Quantum energy of a crystal with the L1₀ structure at T = 1/8

An infinite crystal has lattice vectors (1, 1, 0), (1, −1, 0) and (0, 0, 2), with A of mass 1 at (0, 0, 0) and B of mass 2 at (1, 0, 1). Each pair along a unit vector n has energy ½κ(n·(u − u′))² in its displacements, with κ = 6 at distance √2 and κ = 1 at distance 2. With ħ and Boltzmann's constant 1, bound W, the excess of the quantum over the classical mean energy per mode.

Bounds are rounded outwards (lower ones down, upper ones up), and the gaps between them come from the printed numbers.

W is the mean of g = T(y coth y − 1), y = 4√x, over the eigenvalues x = ω² of D, the matrix of force constants with each row divided by the mass of its site. As a sum of 2Tx/(x + ν²) over Matsubara frequencies ν, g(x) has derivatives of alternating sign. Since (a − b)² ≤ 2a² + 2b² for each spring, x is at most twice the highest ω² of one atom with the rest clamped, so x ≤ 52.

Site A has eight springs of 6 to mass 2, four springs of 6 to mass 1 and six springs of 1 to mass 1, so its own block of D has eigenvalues 26, 26, 26 and it adds to tr D² 3×26² + 8×18 + 4×36 + 6×1 = 2322.
Site B has four springs of 6 to mass 2, eight springs of 6 to mass 1 and six springs of 1 to mass 2, so its own block of D has eigenvalues 13, 13, 13 and it adds to tr D² 3×13² + 4×9 + 8×18 + 6×1/4 = 1377/2.

For k = 0, 1, …, the moments mₖ = ⟨xᵏ⟩ begin 1, 39/2, 2007/4, 60201/4, 7850299/16, 268560117/16, 18957564399/32. The means of (52 − x)xᵏ begin 65/2, 2049/4, 44163/4, 4671509/16, 139655431/16, 8972687769/32.

A Gauss, Radau or Lobatto rule replaces the spectrum by a few weighted nodes with the same moments up to order K, fixing none, one or both ends of x's range as nodes. The others are the roots of a polynomial that is orthogonal under the weight which vanishes at those ends. The rule integrates a Hermite interpolant of g, whose remainder has one sign, so rules with a node at 0 give lower bounds and the others upper bounds.
K = 1: Lobatto gives (5/8) g(0) + (3/8) g(52), so W ≥ 1.305.
   Gauss gives g(39/2), so W ≤ 2.083.
K = 2: Radau gives (54/223) g(0) + (169/223) g(669/26), so W ≥ 1.827.
   Radau gives 0.89684 g(2049/130) + (486/4711) g(52) ≈ 1.6682 + 0.3591, so W ≤ 2.028.
K = 3: Lobatto gives 0.16795 g(0) + 0.78060 g(21.55) + 0.051451 g(52) ≈ 0 + 1.714 + 0.179, so W ≥ 1.893.
   Gauss, from the roots of 216x² − 9362x + 74181, gives 0.5966 g(10.44) + 0.4034 g(32.91) ≈ 0.889 + 1.107, so W ≤ 1.996.
K = 4: Radau, from the roots of 890172x² − 43009898x + 419636163, gives 0.065740 g(0) + 0.61204 g(13.57) + 0.32222 g(34.75) ≈ 0 + 1.051 + 0.909, so W ≥ 1.960.
   Radau, from the roots of x² − 39.755x + 286.89, gives 0.5333 g(9.474) + 0.4522 g(30.28) + 0.01452 g(52) ≈ 0.754 + 1.188 + 0.051, so W ≤ 1.993.

Gaps are relative to the last row's midpoint, W ≈ 1.99, and some odd K are skipped.
K | W ≥ | W ≤ | gap/W
5 | 1.969 | 1.989 | 1.0%
6 | 1.9782 | 1.9879 | 0.49%
7 | 1.9802 | 1.9868 | 0.33%
8 | 1.9829 | 1.9866 | 0.19%
10 | 1.9845 | 1.9862 | 0.085%
12 | 1.98512 | 1.98591 | 0.040%
These rules and 12 exact moments took 0.5 s. The Wigner–Kirkwood series begins with about 13.0000 − 356.800 + 16308.4 − 850657 ≈ −834692, with growing terms. At K = 8, knowing only x ≤ 104 gives W ≤ 1.9867, and having no ceiling W ≤ 1.9868, which multiply the gap by 1.0 and 1.1.

The derivatives of √x alternate too, so the K = 12 rules put the zero-point energy per mode at 2.1094 ≤ ⟨ω⟩/2 ≤ 2.1110.